The saturation field of the spin-2 Heisenberg J₁–J₂ chain with biquadratic exchange

Each site n ∈ ℤ has a spin Sₙ of length 2 (ħ = 1), and

H = H₀ − h Sᶻ_total, with H₀ = Σₙ [Sₙ·Sₙ₊₁ + 0.25 Sₙ·Sₙ₊₂ − 0.2 (Sₙ·Sₙ₊₁)² − 0.05 (Sₙ·Sₙ₊₂)²].

Bracket h_sat, the least h at which the polarized state is a ground state.

Bounds, and their ratios to the one-magnon threshold h₁, are rounded outwards (lower ones down, upper ones up). Those ratios and the excesses come from the printed numbers.

The polarized state has ⟨H₀⟩ = 4 + 0.25 × 4 − 0.2 × 16 − 0.05 × 16 = 1 per site. A magnon (one spin lowered by a step) of momentum k costs h + T(k), with T(k) = −1 + 0.8 cos k + 0.2 cos 2k.

With u = cos k, h + T = h + 0.4u² + 0.8u − 1.2. This is h at k = 0 and h − 1.6 at k = π. Over all k, the largest root in h occurs at k = π. Below it a magnon lowers the energy, so h_sat ≥ h₁ = 1.6, where h + T = 0.4(u + 1)².

N magnons that change H₀ by E prove h_sat ≥ −E/N. A site named twice is lowered twice. On Bloch sums of the magnon pairs S₁S₁, S₁S₂, S₁S₃ and S₁S₄ with momentum 0, H₀ changes by [[−8, 1.6√6, 0.4√6, 0], [1.6√6, −3.4, 0.8, 0.2], [0.4√6, 0.8, −2.4, 0.8], [0, 0.2, 0.8, −2]], with lowest level at most −10.2733, so h_sat ≥ 5.1366, above h₁. Each row below limits the span from the first magnon to the last, in sites, which cramps the larger N.

N | greatest span | states | momentum | mean span | h_sat ≥ | above h₁?
2 | 48 | 49 | 0 | 0.2 | 5.1366 | yes
3 | 24 | 325 | π | 0.5 | 6.1682 | yes
4 | 12 | 455 | 0 | 0.5 | 6.7655 | yes
5 | 8 | 494 | π | 2.2 | 5.9330 | yes
6 | 6 | 449 | 0 | 3.7 | 6.1484 | yes

The four magnons favour S₁S₁S₁S₁ (57%), S₁S₁S₁S₂ (14%) and S₁S₂S₂S₂ (14%), with the rest spread over other configurations.

From above, H is the sum of the translates of

K = (1/2) (S₁·S₂ + S₂·S₃) + (1/4) S₁·S₃ − (1/10) [(S₁·S₂)² + (S₂·S₃)²] − (1/20) (S₁·S₃)² − h[(1/3) (Sᶻ₁ + Sᶻ₂ + Sᶻ₃)],

whose polarized state lies below all its states with 1, 2, 3 and 4 magnons beyond h ≈ 1.800, 5.870, 7.556 and 8.334 respectively (no larger number needs more than the highest of these), so h_sat ≤ 8.334. Longer runs of sites, and added terms that cancel between translates, give these upper bounds:

cluster | equal shares | best terms added | excess over 6.7655 | time
S₁S₂S₃ | 8.334 | 7.12501 | 5.3% | 0.2 s
S₁…S₄ | 8.500 | 6.907 | 2.1% | 1 s

So 6.7655 ≤ h_sat ≤ 6.907, which is 4.2 to 4.4 times h₁. The lower bound comes from the row with N = 4 and greatest span 12, and the upper from the row S₁…S₄, by separate certificates that are not printed.

With coupling g on (Sₙ·Sₙ₊₂)², and 2, 3 and 4 magnons kept within spans of only 32, 16 and 10 sites, which can understate or hide their binding:

g | h₁ | reached at | from 2 to 4 magnons | best upper bound on S₁S₂S₃
−0.025 | 32/15 ≈ 2.1333 | cos k = −1/3 | 6.7840 (N = 4) | 6.9926
−0.075 | 1.6 | k = π | 6.7619 (N = 4) | 7.2751
−0.1 | 1.6 | k = π | 6.7726 (N = 4) | 7.4251
−0.15 | 1.6 | k = π | 6.8319 (N = 4) | 7.7251
−0.2 | 1.6 | k = π | 6.9345 (N = 4) | 8.0251